Lower bounds from spin-reflection positivity for a 16-site piece of the square lattice in the attractive Hubbard model

The sites, with one orbital each, lie on a square grid:

 1   2   3
     4   5   6   7   8   9
        10  11  12  13  14
            15  16

The 21 nearest-neighbour bonds are 1–2–3, 4–5–6–7–8–9, 10–11–12–13–14, 15–16, 2–4, 3–5, 5–10, 6–11, 7–12, 8–13, 9–14, 11–15 and 12–16. The Hamiltonian is H = −Σ tᵢⱼhᵢⱼ + U Σ nᵢ↑nᵢ↓, where hᵢⱼ = Σσ (c†ᵢσ cⱼσ + h.c.) hops along a bond. The hopping tᵢⱼ is −0.3 on the diagonals 1–4, 2–5, 3–4, 3–6, 4–10, 5–11, 6–10, 6–12, 7–11, 7–13, 8–12, 8–14, 9–13, 10–15, 11–16, 12–15 and 13–16, and 1 on the other bonds, with U = −1.

E(N) is the lowest energy of this finite lattice model with N electrons. We certify E(4) and its even neighbours.

Bounds are rounded outwards (lower ones down, upper ones up), unless marked ≈. Differences and percentages come from the printed numbers.

Every multiplet of 4 electrons has a state with two of each spin. Its amplitudes form a 120×120 matrix W, indexed by the up and down occupations a and b. H acts as L(W) = TW + WT + D∘W, where T is the one-body operator for two spinless fermions, ∘ multiplies entries and D(a, b) = −a·b. So D is minus a Gram matrix.

Replacing a Hermitian W by |W| can't raise that term and changes no other, so some lowest state has W₀ ⪰ 0 (Lieb). If W ≻ 0 and L(W) ⪰ eW, then E(4) tr(W₀W) = tr(W₀L(W)) ≥ e tr(W₀W). This matrix form of Barta's bound needs only 120×120 factorizations for 14,400 amplitudes. The one-electron levels are −2.296, −1.919, −1.737, −1.428, −1.179, −0.870, −0.756, −0.534, −0.171, −0.064, 0.235, 0.927, 1.238, 2.118, 2.788 and 3.648. W = 1 has L(W) = 2T − 2, so the lowest two give e ≈ 2×(−4.215) − 2 = −10.430. The best determinant found gives −8.80823 and a converged Lanczos vector −8.88999. Errors below are measured from the latter, as shares of the correlation energy between the two, 0.08176.

The matrix exp(−βT) is a number-projected BCS state, and multiplying its entries by exp(−gD), a Gutzwiller factor, keeps it positive. With tr W² = 1 and δ = 10⁻⁷ added to the diagonal, the largest e and the Rayleigh quotient bracket E(4) (a dash is below −100):

β | g = 0 | g = 0.05 | g = 0.1 | g = 0.2 | g = 0.3
0.3 | [−9.65, −6.0] | [−9.67, −5.9] | [−9.69, −5.7] | [−9.74, −5.5] | [−9.78, −5.3]
0.5 | [−9.40, −7.0] | [−9.43, −6.9] | [−9.45, −6.8] | [−9.50, −6.6] | [−9.55, −6.4]
0.7 | [−23, −7.6] | [−9.29, −7.5] | [−9.30, −7.5] | [−9.35, −7.3] | [−9.39, −7.1]
1.5 | [–, −8.50] | [−28, −8.51] | [−11.2, −8.50] | [−9.08, −8.44] | [−9.12, −8.34]
3 | [–, −8.74] | [−37, −8.76] | [−18.5, −8.78] | [−12.0, −8.78] | [−10.6, −8.74]
10 | [–, −8.78] | [−64, −8.811] | [−45, −8.830] | [−32, −8.846] | [−26, −8.829]

The best lower bound here, at β = 1.5 and g = 0.2, errs by 232%, and the best upper bound, at β = 10 and g = 0.2, by 54%. The latter state's own lower bound is worse than that of W = 1. Lanczos vectors grown from W = 1 needn't be positive, so δ is tuned for their lower bounds.

steps | least eigenvalue of W | δ | E(4) ≥ | error | E(4) ≤ | error
4 | −0.04 | 0.1 | −9.51 | 758% | −7.553 | >1000%
8 | −0.02 | 0.1 | −9.13 | 294% | −8.691 | 243%
12 | −0.007 | 0.1 | −9.26 | 453% | −8.845 | 55%
16 | −0.003 | 0.1 | −9.49 | 734% | −8.8804 | 12%
24 | −3×10⁻⁴ | 0.003 | −9.04 | 183% | −8.88954 | 0.55%
32 | −8×10⁻⁶ | 0.001 | −8.931 | 50% | −8.88998 | 0.012%

After 94 Lanczos steps, W's eigenvalues begin 0.975, 0.134, 0.106, 0.070 and 0.065. With δ = 10⁻⁷ it proves −8.89000 ≤ E(4) ≤ −8.88999, in 0.1 s. Other sectors go the same way.

N | size of W | free electrons | E(N) ≥ | E(N) ≤ | E(N) − E(N − 2)
2 | 16 | −4.592 | −4.7540 | −4.7539 | –
4 | 120 | −8.430 | −8.8900 | −8.8899 | [−4.1361, −4.1359]
6 | 560 | −11.904 | −12.7315 | −12.7313 | [−3.8416, −3.8413]

So at N = 4 the next pair costs 0.2943 to 0.2948 more than the last, against 0.364 for free electrons.